The first electron miniband of a nonpolar ZnO/MgZnO superlattice with three layers in 4 nm

At zero in-plane momentum, an electron's envelope u(z) has H = −(d/dz) p (d/dz) + V, with p = (38.1/m) meV nm² for a relative mass m. These model layers repeat without end:

layer | material | d (nm) | V (meV) | m
1 | Mg0.3Zn0.7O | 0.5 | 420 | 0.3
2 | ZnO | 2 | 0 | 0.24
3 | Mg0.1Zn0.9O | 1.5 | 140 | 0.26

Enclose miniband 1 for all Bloch vectors, in meV.

All bounds are rounded outwards (lower ones down, upper ones up). Widths, gaps and percentages come from the printed bounds.

A free (Neumann) cut lets u jump, so it can only lower the levels. A hard (Dirichlet) one forces u = 0, and can only raise them. Neither leaves any dependence on the Bloch vector. Cutting all three interfaces leaves boxes with levels V + p(jπ/d)², from j = 0 if free and j = 1 if hard. Here p ≈ 127, 159, 146.5 and pπ²/d² ≈ 5014, 392, 643. Rounded outwards, the free levels start 0, 140 and the hard ones 392, 783.

Each level is certified by a count. A layer's solution with end values u and w gives ⟨H − E⟩ = a(u² + w²) − 2buw, where q = √(|E − V|/p), a = pq cot qd and b = pq/sin qd (hyperbolic if E < V). Adding these forms gives an exact Schur complement, a cyclic matrix in which neighbouring interfaces couple by −b (the last by +b if u is antiperiodic). So the levels below E number Σ ⌊qd/π⌋, over layers with E > V, plus that matrix's negative pivots (Wittrick–Williams).

By Floquet theory the bottom of miniband 1 is the first periodic level. At E = 81.6, with p and q unrounded in the later columns:

layer | E − V | q | qd | a | b
1 | −338.4 | 1.6324 | 0.816 | 308.0443 | 227.8475
2 | 81.6 | 0.7169 | 1.434 | 15.6793 | 114.8906
3 | −58.4 | 0.6313 | 0.947 | 125.2836 | 84.4874

From the interface before layer 1, the diagonal is 433.3279, 323.7236, 140.9629 and the corner entry −84.4874. These rounded entries have pivots 433, 204, 0.023, of the same signs as the exact ones, so the count is 0 + 0 = 0 and the bottom is above 81.6.

The top of miniband 1 is the first antiperiodic level. At E = 123.8:

layer | E − V | q | qd | a | b
1 | −296.2 | 1.5272 | 0.764 | 301.548 | 230.898
2 | 123.8 | 0.8831 | 1.766 | −27.744 | 142.909
3 | −16.2 | 0.3325 | 0.499 | 105.661 | 93.757

From the interface before layer 1, the diagonal is 407.209, 273.804, 77.917 and the corner entry 93.757. These rounded entries have pivots 407, 143, −0.042, of the same signs as the exact ones, so the count is 0 + 1 = 1 and the top is below 123.8.

Bisecting on the same count gives the levels for each choice of cut:

cut at | bottom ≥ | top ≤ | excess over the last row's width | time
every interface | 0 | 392 | 829% | –
middle of layer 1 only | 74.3 | 133.9 | 41% | 52 ms on average
middle of layer 2 only | 76 | 245 | 301% | –
middle of layer 3 only | 74.9 | 135.5 | 44% | –
no cut | 81.60 | 123.79 | – | 40 ms

The free cut in layer 1 loses about 7.3 at the bottom. Adding γu² just after it and subtracting γu² just before it changes nothing in the uncut crystal, but makes the bound 79.66 at γ = 34, 81.60 at γ = 68 and 63.24 at γ = 140 meV nm. These γ are chosen from the uncut crystal's edge state, as about half, once and twice its p(du/dz)/u ≈ 67.8 there.

With no cut, the bottom is also at most 81.61 and the top at least 123.78, so the width lies in [42.17, 42.19]. Miniband 2 starts in [256.30, 256.31], so the gap above lies in [132.51, 132.53].